Dipole sum rules for the m = 1 state of planar hydrogen with flux 1/3, and the bounds that they give

In atomic units and the continuum, H = −½∇² − 1/r in the plane, with an Aharonov–Bohm flux at the origin that shifts each angular momentum m to m + 1/3 (with solutions regular there), and ψ is its nodeless state with m = 1, of energy E = −18/121. The operator W = x + iy raises its angular momentum by 1. Let w be the weights of the normalized Wψ on the levels of H, continuum included, and ω their energies above E, in units of 2|E|. From the sums t_k = Σw/ωᵏ, bound this channel's mean excitation energy I, defined by t₋₁ ln I = Σwω ln ω; and J = Σwω/(ω² + ν²), this channel's part of the response at the imaginary frequency iν with ν = 1/5. Bounds are rounded outwards. Widths are taken from the printed bounds; other table entries, intermediate steps and diagnostics use unrounded values.

With s = 6r/11, the reduced radial function of Wψ is g = s^(17/6) e⁻ˢ, with the moments ⟨s⁻²⟩ = 18/119, ⟨s⁻¹⟩ = 6/17, ⟨s⟩ = 10/3, ⟨s²⟩ = 115/9 and ⟨s³⟩ = 1495/27. In its channel, K = (H − E)/(2|E|) acts as K sʲg = [(j + 1)sʲ⁻¹ − ½j(j + 14/3)sʲ⁻²]g. Its lowest levels are ω₁ = ½(1 − (11/17)²) = 84/289 and ω₂ = ½(1 − (11/23)²) = 204/529, and the continuum starts at ½. Since Kg = g/s, t₋₁ = 6/17 and t₋₂ = 18/119.

Inverse powers stay polynomial (Dalgarno–Lewis). Matching from the top power down gives K⁻¹g = (17/12 + s/2)g, K⁻²g = (1547/432 + 91s/72 + s²/6)g and K⁻³g = (164237/15552 + 9661s/2592 + 251s²/432 + s³/24)g. So t₁ = 17/12 + 5/3 = 37/12, t₂ = ‖K⁻¹g‖²/‖g‖² = 289/144 + 85/18 + 115/36 = 1429/144, and likewise t₃ = 56533/1728, t₄ = 252109/2304 and t₅ = 275687951/746496. All sums to t₁₈ take 27 ms in exact arithmetic. They are moments in u = 1/ω, which lies between 0 and 289/84. Gauss's rule with k free nodes matches 2k moments, and Radau's, with one more node fixed, matches 2k + 1. If a function's next derivative keeps one sign, so does the error of either.

For I, −ln u has positive even derivatives, so Gauss's rule for the weights wω is too low. Those of −u ln u are negative, so the rule for wω² is too high. One node each gives t₋₁/t₀ = 6/17 ≤ I ≤ t₋₂/t₋₁ = 3/7. Two nodes are the roots of 85/18 − 19u/4 + u² and of 119/36 − 17u/4 + u². They put 0.0921 at 1.417 and 0.2609 at 3.333 in the first case, and 0.0613 at 1.025 and 0.0900 at 3.225 in the second.
k | last sum used | lower | upper | width/I
1 | t₀ | 0.352 | 0.429 | 20%
2 | t₂ | 0.3750 | 0.3803 | 1.4%
3 | t₄ | 0.37733 | 0.37829 | 0.25%
4 | t₆ | 0.37776 | 0.37803 | 0.071%
5 | t₈ | 0.377879 | 0.377967 | 0.023%
6 | t₁₀ | 0.377915 | 0.377951 | 0.0095%
The closed-form spectrum gives I = 0.377941 to six digits (uncertified).

J is the integral of v/(1 + v/25) over v = u², with weights wω whose moments are t₋₁, t₁, t₃, …; these rules are its Padé approximants. The mean is t₁/t₋₁ = 629/72, and the function is concave, so J ≤ (37/12)/(1 + 629/1800) = 5550/2429 ≈ 2.285. The odd derivatives are positive, so a node at v = 0 gives a lower bound, with no use of the gap. The other node is t₃/t₁ = 56533/5328, so J ≥ (37/12)/(1 + 56533/133200) = 410700/189733 ≈ 2.16.
k | last sum used | Radau | Gauss | width/J
1 | t₃ | 2.16 | 2.29 | 6.0%
2 | t₇ | 2.17909 | 2.17989 | 0.037%
3 | t₁₁ | 2.1791655 | 2.1791692 | 0.00017%
4 | t₁₅ | 2.179165828 | 2.179165842 | 6.4×10⁻⁷%
The closed-form spectrum gives J = 2.17917 to six digits (uncertified).